Building the Kantorovich potential of four electrons on 11 sites of a triangular lattice

A finite lattice model has four electrons, at most one per site. Along two unit vectors at 60°, the sites are A (2,0), B (4,0), C (0,1), D (1,1), E (3,1), F (0,2), G (1,2), H (2,2), J (3,2), K (0,3), L (1,3):

     A   B
  C D   E
   F G H J
    K L

The Coulomb pair energy 100/r is rounded to w = 100, 58, 50, 38, 33, 29, 28 at squared distances r² = 1, 3, 4, 7, 9, 12, 13. The mean occupations are ρ = A 0.9, B 0.2, C 0.4, D 0.9, E 0.2, F 0.4, G 0.4, H 0.2, J 0.1, K 0.2, L 0.1. A plan is a mixture of configurations (lists of occupied sites) with these means, and V is the least mean repulsion of any plan. No quantum state with these occupations has less.

The pair energies are
   B  C   D   E   F   G   H   J   K   L
A 50 58 100  58  50  58  50  38  38  38
B    28  38 100  29  38  50  58  28  33
C       100  33 100  58  38  28  50  38
D            50 100 100  58  38  58  50
E                38  58 100 100  38  50
F                   100  50  33 100  58
G                       100  50 100 100
H                           100  58 100
J                                38  58
K                                   100

Given any potential u on the sites, call a configuration's repulsion minus its sum of u its net energy. If c is the lowest of the 330 net energies, averaging gives V ≥ c + Σ u_i ρ_i. Start from the Fermi–Amaldi potential, 3/4 of Σ_{j≠i} w_ij ρ_j, rounded: u = A 152, B 121, C 181, D 195, E 159, F 201, G 210, H 176, J 133, K 169, L 165. The lowest is BCHK, with c = 252 − 121 − 181 − 176 − 169 = −395, so V ≥ −395 + 703.9 = 308.9.

If every lowest configuration has at most k electrons in a set S, but ρ(S) > k, raising u on S by δ gains δ(ρ(S) − k), until a fuller configuration ties. Each step scans many sets for an S with a large gain. It lists the configurations that are lowest, then one that ties with them soonest and its present net energy.
1. S = AD has ρ = 1.8 but gets none from BCHK. ACEK has 1 there, at 275 − 152 − 181 − 159 − 169 = −386, so δ = 9. Now u = (161, 121, 181, 204, 159, 201, 210, 176, 133, 169, 165), c = −395, V ≥ 325.1.
2. S = AD has ρ = 1.8 but gets at most 1 from ACEK, ACGJ, ACHK, BCHK. ADJK has 2 there, at 310 − 161 − 204 − 133 − 169 = −357, so δ = 38. Now u = (199, 121, 181, 242, 159, 201, 210, 176, 133, 169, 165), c = −433, V ≥ 355.5.
3. S = ACDF has ρ = 2.6 but gets 2 from ACEK, ACGJ, ACHK, ADJK. ADFJ has 3 there, at 359 − 199 − 242 − 201 − 133 = −416, so δ = 17. Now u = (216, 121, 198, 259, 159, 218, 210, 176, 133, 169, 165), c = −467, V ≥ 365.7.
4. S = DG has ρ = 1.3 but gets at most 1 from ACEK, ACGJ, ACHK, ADFJ, ADJK. ADGJ has 2 there, at 384 − 216 − 259 − 210 − 133 = −434, so δ = 33. Now u = (216, 121, 198, 292, 159, 218, 243, 176, 133, 169, 165), c = −500, V ≥ 375.6.
5. S = ACDFGK has ρ = 3.2 but gets 3 from ACGJ, ADFJ, ADGJ, ADJK. ACDG has 4 there, at 474 − 216 − 198 − 292 − 243 = −475, so δ = 25. Now u = (241, 121, 223, 317, 159, 243, 268, 176, 133, 194, 165), c = −575, V ≥ 380.6.
6. S = BEH has ρ = 0.6 but gets none from ACDG, ACGJ, ADFJ, ADGJ, ADJK. ADEK has 1 there, at 342 − 241 − 317 − 159 − 194 = −569, so δ = 6. Now u = (241, 127, 223, 317, 165, 243, 268, 182, 133, 194, 165), c = −575, V ≥ 384.2.
7. S = ABL has ρ = 1.2 but gets 1 from ACDG, ACGJ, ADEK, ADFH, ADFJ, ADGJ, ADJK. ADFL has 2 there, at 396 − 241 − 317 − 243 − 165 = −570, so δ = 5. Now u = (246, 132, 223, 317, 165, 243, 268, 182, 133, 194, 170), c = −580, V ≥ 385.2.
8. S = B has ρ = 0.2 but gets none from ACDG, ACGJ, ADEK, ADFH, ADFJ, ADFL, ADGJ, ADJK. ABCG has 1 there, at 290 − 246 − 132 − 223 − 268 = −579, so δ = 1. Now u = (246, 133, 223, 317, 165, 243, 268, 182, 133, 194, 170), c = −580, V ≥ 385.4.
9. S = BCDEF has ρ = 2.1 but gets at most 2 from ABCG, ABDG, ACDG, ACGJ, ADEK, ADFH, ADFJ, ADFL, ADGJ, ADJK. BCDG has 3 there, at 362 − 133 − 223 − 317 − 268 = −579, so δ = 1. Now u = (246, 134, 224, 318, 166, 244, 268, 182, 133, 194, 170), c = −582, V ≥ 385.5.

The lowest configurations can now be mixed into ρ, and such a plan attains the bound:
probability | configuration | repulsion | sum of u
0.2 | ACDG | 58 + 100 + 58 + 100 + 58 + 100 = 474 | 1056
0.2 | ADEK | 100 + 58 + 38 + 50 + 58 + 38 = 342 | 924
0.2 | ADFH | 100 + 50 + 50 + 100 + 58 + 50 = 408 | 990
0.1 | ABCG | 50 + 58 + 58 + 28 + 38 + 58 = 290 | 872
0.1 | ADFJ | 100 + 50 + 38 + 100 + 38 + 33 = 359 | 941
0.1 | ADFL | 100 + 50 + 38 + 100 + 50 + 58 = 396 | 978
0.1 | BCDG | 28 + 38 + 38 + 100 + 58 + 100 = 362 | 944
Hence V = 0.2·474 + 0.2·342 + 0.2·408 + 0.1·290 + 0.1·359 + 0.1·396 + 0.1·362 = 385.5, which is 83.66 below the mean field, Σ_{i<j} w_ij ρ_i ρ_j = 469.16. Relative to that 83.66, the gap was 92% initially, 36% after step 2, 5.9% after step 5, 0.36% after step 7 and 0.12% after step 8.

A state with this density exceeds V by its mean net energy above c. The next configurations are ACEG (1 above), ACGJ (1 above), ADGJ (1 above), ADJK (1 above), ABDK (2 above) and ACDK (4 above), which ties with two others. So any state with this density, quantum or classical, whose repulsion is at most 385.6 has at least 90% of its probability on the eight lowest ones.